A moment hierarchy for Cr₁₀ as a pentagonal antiprism

All 10 sites are Cr³⁺ (s = 3/2). H = Σ J Sᵢ·Sⱼ over 20 bonds (model values, cm⁻¹):
J = 20 on 1–2, 1–5, 2–3, 3–4, 4–5, 6–7, 6–10, 7–8, 8–9, 9–10
J = 10 on 1–6, 1–7, 2–7, 2–8, 3–8, 3–9, 4–9, 4–10, 5–6, 5–10
It has 1,048,576 states and 20 site symmetries. Enclose its ground-state energy E₀.

Bounds are rounded outwards (lower ones down, upper ones up), and μ is rounded up. Gaps and percentages come from the printed bounds.

Luttinger–Tisza. The matrix J has det(x − J) = (x − 20)(x − 60)(x² + 10x − 1100)²(x² + 30x + 100)². Its lowest eigenvalue is about −38.541 (2-fold), so J + μ ⪰ 0 for μ = 38.55. Then H + ½Σ μSᵢ² is a sum of squares, and E₀ ≥ −½Σ μ s(s+1) = −½(10×38.55×3.75) ≥ −722.82. With s² instead, unentangled states have ⟨H⟩ ≥ −433.69.

Or split H into solvable pieces and their symmetry images, and add up the minima. S(A) sums the spins on the sites A:
  7.5 S₁·S(2,5) ≥ −7.5×(3/2)×(3 + 1) = −45 [10 images]
  2.5 S(1,2,7)² ≥ 2.5×(1/2)×(3/2) = 1.875 [10 images]
Pairs in several pieces get their full J: 2×7.5 + 5 = 20 on 1–2; 2×5 = 10 on 1–6 (and pairs equivalent by symmetry). Subtract the squares' s(s+1) terms, 75×3.75 = 281.25. So E₀ ≥ −10×45 + 10×1.875 − 281.25 = −712.5. Luttinger–Tisza's optimum would make 7.5 S₁·S(2,5) ≈ −45.51, below its minimum.

From above, couple spins of sizes a and b to c (a ⊗ b → c), step by step. In a coupled state Sᵢ acts as gᵢS(A) (projection theorem), with g = 1 at first. Joining A to B adds the energy K times the product S(A)·S(B), where K = Σ J gᵢgⱼ over the bonds between them:
  Align S(1,3) to 3: g = 1/2.
  Align S(5,9) to 3: g = 1/2.
  Align S(6,8) to 3: g = 1/2.
  S(1,3) with S₂, 3 ⊗ 3/2 → 3/2: product (3.75 − 12 − 3.75)/2 = −6, K = 2×20×(1/2) = 20, energy −120; g scales by (12 − 6)/3.75 = 8/5 and −3/5.
  S(6,8) with S₇, 3 ⊗ 3/2 → 3/2: product (3.75 − 12 − 3.75)/2 = −6, K = 2×20×(1/2) = 20, energy −120; g scales by (12 − 6)/3.75 = 8/5 and −3/5.
  S₄ with S(6,7,8), 3/2 ⊗ 3/2 → 3: product (12 − 3.75 − 3.75)/2 = 2.25, K = 0, energy 0; g scales by 1/2 and 1/2.
  S(1,2,3) with S₁₀, 3/2 ⊗ 3/2 → 3: product (12 − 3.75 − 3.75)/2 = 2.25, K = 0, energy 0; g scales by 1/2 and 1/2.
  S(1,2,3,10) with S(5,9), 3 ⊗ 3 → 3: product (12 − 12 − 12)/2 = −6, K = 20×(2/5)×(1/2) + 10×(2/5)×(1/2) + 10×(1/2)×(1/2) + 20×(1/2)×(1/2) = 13.5, energy −81; g scales by 1/2 and 1/2.
  S(1,2,3,5,9,10) with S(4,6,7,8), 3 ⊗ 3 → 0: product (0 − 12 − 12)/2 = −12, K = 12.85, energy −154.2.
So E₀ ≤ −2×120 − 81 − 154.2 = −475.2, with S = 0.

Matrix-product states of spin 0 keeping 10, 30, 100 and 155 multiplets (1 s) certify E₀ ≤ −540.93, −552.68, −553.28 and −553.28. From below, minimize ⟨H⟩ over moments that obey ⟨O†O⟩ ≥ 0 for O in a growing span of operators, and two commutator conditions that any ground state meets. Quadratics are Sᵢ·Sⱼ, Sᵢ×Sⱼ and the symmetric traceless tensors SᵢᵃSⱼᵇ (also with i = j). Gaps are relative to the best trial energy, −553.28:
  the identity and the 10 spins, which is Luttinger–Tisza with the best μ (5 moments, <0.1 s): E₀ ≥ −722.65, gap 31%
  + quadratics on the 20 bonds (51 moments, <0.1 s): E₀ ≥ −577.23, gap 4.3%
  + quadratics on 40 pairs within distance 2 (76 moments, <0.1 s): E₀ ≥ −567.69, gap 2.6%
  + quadratics on all 45 pairs (76 moments, <0.1 s): E₀ ≥ −567.11, gap 2.5%
  + ⟨[H, Sᵢ·Sⱼ×Sₖ]⟩ = 0 (76 moments, <0.1 s): E₀ ≥ −567.02, gap 2.5%
  + ⟨[O†, [H, O]]⟩ ≥ 0 (76 moments, 0.4 s): E₀ ≥ −563.41, gap 1.8%
  + Sᵢ(Sⱼ·Sₖ) and Sᵢ·Sⱼ×Sₖ on connected sites (517 moments, 1 s): E₀ ≥ −556.24, gap 0.53%
So −55.624 ≤ E₀/10 ≤ −55.328. Entanglement gains at least −433.69 + 553.28 = 119.59 cm⁻¹, and the enclosure's width, 2.96, is 2.5% of that.

The quadratics gain 155.54 in reaching −567.11. That bound falls to −579.76 (8% of the gain lost) without Sᵢ·Sⱼ, falls to −664.75 (63% of the gain lost) without Sᵢ×Sⱼ and falls to −567.59 (under 1% of the gain lost) without the tensors.

Uncertified mean ⟨Sᵢ·Sⱼ⟩ in the last relaxation (trial state in brackets):
  distance 1: −2.44 (−2.41) on 10 pairs like 1–2, −0.68 (−0.71) on 10 pairs like 1–6
  distance 2: 0.68 (0.68) on 10 pairs like 1–3, 1.49 (1.52) on 10 pairs like 1–8
  distance 3: −1.85 (−1.91) on 5 pairs like 1–9
The pieces' gap of 29% arises as the trial state's unrounded correlations give 7.5 S₁·S(2,5) ≈ −36.2 against −45 and 2.5 S(1,2,7)² ≈ 9.0 against 1.875.

With ⟨H⟩ at most the trial energy, quadratics and commutators certify that in any ground state ⟨Sᵢ·Sⱼ⟩, averaged over the 10 pairs like 1–6, is in [−0.85, −0.5], out of [−3.75, 2.25]. Likewise S(S+1) ≤ 2.3, so the total spin is at most 1.